Anticommutation bounds for the Kitaev model in a field on a tetrahedron with a site inserted in each edge

With Pauli matrices X, Y, Z on 10 sites, H is the sum of
−XᵢXⱼ on i–j = 1–6, 2–8, 3–10, 4–7
−YᵢYⱼ on i–j = 1–7, 2–5, 3–6, 4–9
−ZᵢZⱼ on i–j = 1–5, 2–9, 3–8, 4–10
−2Zᵢ on every site
Bound its lowest eigenvalue E₀.

Bounds, including those on the stars' eigenvalues, are rounded outwards (lower ones down, upper ones up). Percentages come from the printed bounds.

The 22 terms alone give E₀ ≥ −12×1 − 10×2 = −32. If strings P anticommute in pairs, (Σ cP)² = Σ c². Split H into such groups, and add up their minima:
  −X₁X₆ − Y₁Y₇ − 2Z₁ ≥ −√6
  −X₂X₈ − Y₂Y₅ − 2Z₂ ≥ −√6
  −X₃X₁₀ − Y₃Y₆ − 2Z₃ ≥ −√6
  −X₄X₇ − Y₄Y₉ − 2Z₄ ≥ −√6
  the 10 terms left, one by one, ≥ −16
So E₀ ≥ −4×√6 − 4×1 − 6×2 ≥ −25.798.

Halving some terms between two groups does better:
  −0.5X₁X₆ − 0.5Y₁Y₇ − 2Z₁ ≥ −√4.5
  −0.5X₁X₆ − 0.5Y₃Y₆ − 2Z₆ ≥ −√4.5
  −0.5X₂X₈ − 0.5Y₂Y₅ − 2Z₂ ≥ −√4.5
  −0.5X₂X₈ − 2Z₈ ≥ −√4.25
  −0.5X₃X₁₀ − 0.5Y₃Y₆ − 2Z₃ ≥ −√4.5
  −0.5X₃X₁₀ − 2Z₁₀ ≥ −√4.25
  −0.5X₄X₇ − 0.5Y₁Y₇ − 2Z₇ ≥ −√4.5
  −0.5X₄X₇ − 0.5Y₄Y₉ − 2Z₄ ≥ −√4.5
  −0.5Y₂Y₅ − 2Z₅ ≥ −√4.25
  −0.5Y₄Y₉ − 2Z₉ ≥ −√4.25
  the 4 terms left, one by one, ≥ −4
So E₀ ≥ −6×√4.5 − 4×√4.25 − 4×1 ≥ −24.975.

Or split H into stars, each with the field on a site and half of each of its bonds. Their lowest eigenvalues are at least −2.599 for {1,2,3,4}, −2.55 for {5,8,9,10} and −2.122 for {6,7}, so E₀ ≥ −24.84.

From above, take a stabilizer state with Z₁ = Z₂ = Z₃ = Z₄ = Z₅ = Z₆ = Z₇ = Z₈ = Z₉ = Z₁₀ = +1. Then Z₁Z₅ = Z₁·Z₅ = +1, Z₂Z₉ = Z₂·Z₉ = +1, Z₃Z₈ = Z₃·Z₈ = +1 and Z₄Z₁₀ = Z₄·Z₁₀ = +1. The other 8 terms average 0, as each anticommutes with one of these (X₁X₆ with Z₁, X₂X₈ with Z₂, X₃X₁₀ with Z₃, X₄X₇ with Z₄, Y₁Y₇ with Z₁, Y₂Y₅ with Z₂, Y₃Y₆ with Z₃, Y₄Y₉ with Z₄). So E₀ ≤ −10×2 − 4×1 = −24.

Diagonalization certifies −24.71974 ≤ E₀ ≤ −24.71973. Relative to that upper bound, the groups are 1.0% off, the stars 0.49% and the stabilizer state 2.9%. A moment bound minimizes ⟨H⟩ requiring only ⟨O†O⟩ ≥ 0, for O in the span of 1 and:
  the 30 single Paulis (103 moments after symmetry): E₀ ≥ −24.968, 1.0% off
  the 22 terms, knowing only which anticommute (Lovász): E₀ ≥ −24.787, 0.27% off
  the terms, with their true products (207 moments): E₀ ≥ −24.738, 0.074% off
  + all strings on a site or bond (1069 moments, 0.7 s): E₀ ≥ −24.71984, <0.001% off
  + products of touching terms (1356 moments, 1 s): E₀ ≥ −24.71975, <0.001% off
  + products of any two terms (4920 moments, 38 s): E₀ ≥ −24.71974, <0.001% off

Uncertified means of each type of term:
term | Lovász | last relaxation | a ground state
XX | 0.193 | 0.177 | 0.177
YY | 0.193 | 0.177 | 0.177
ZZ | 0.962 | 0.955 | 0.955
Z | 0.970 | 0.974 | 0.974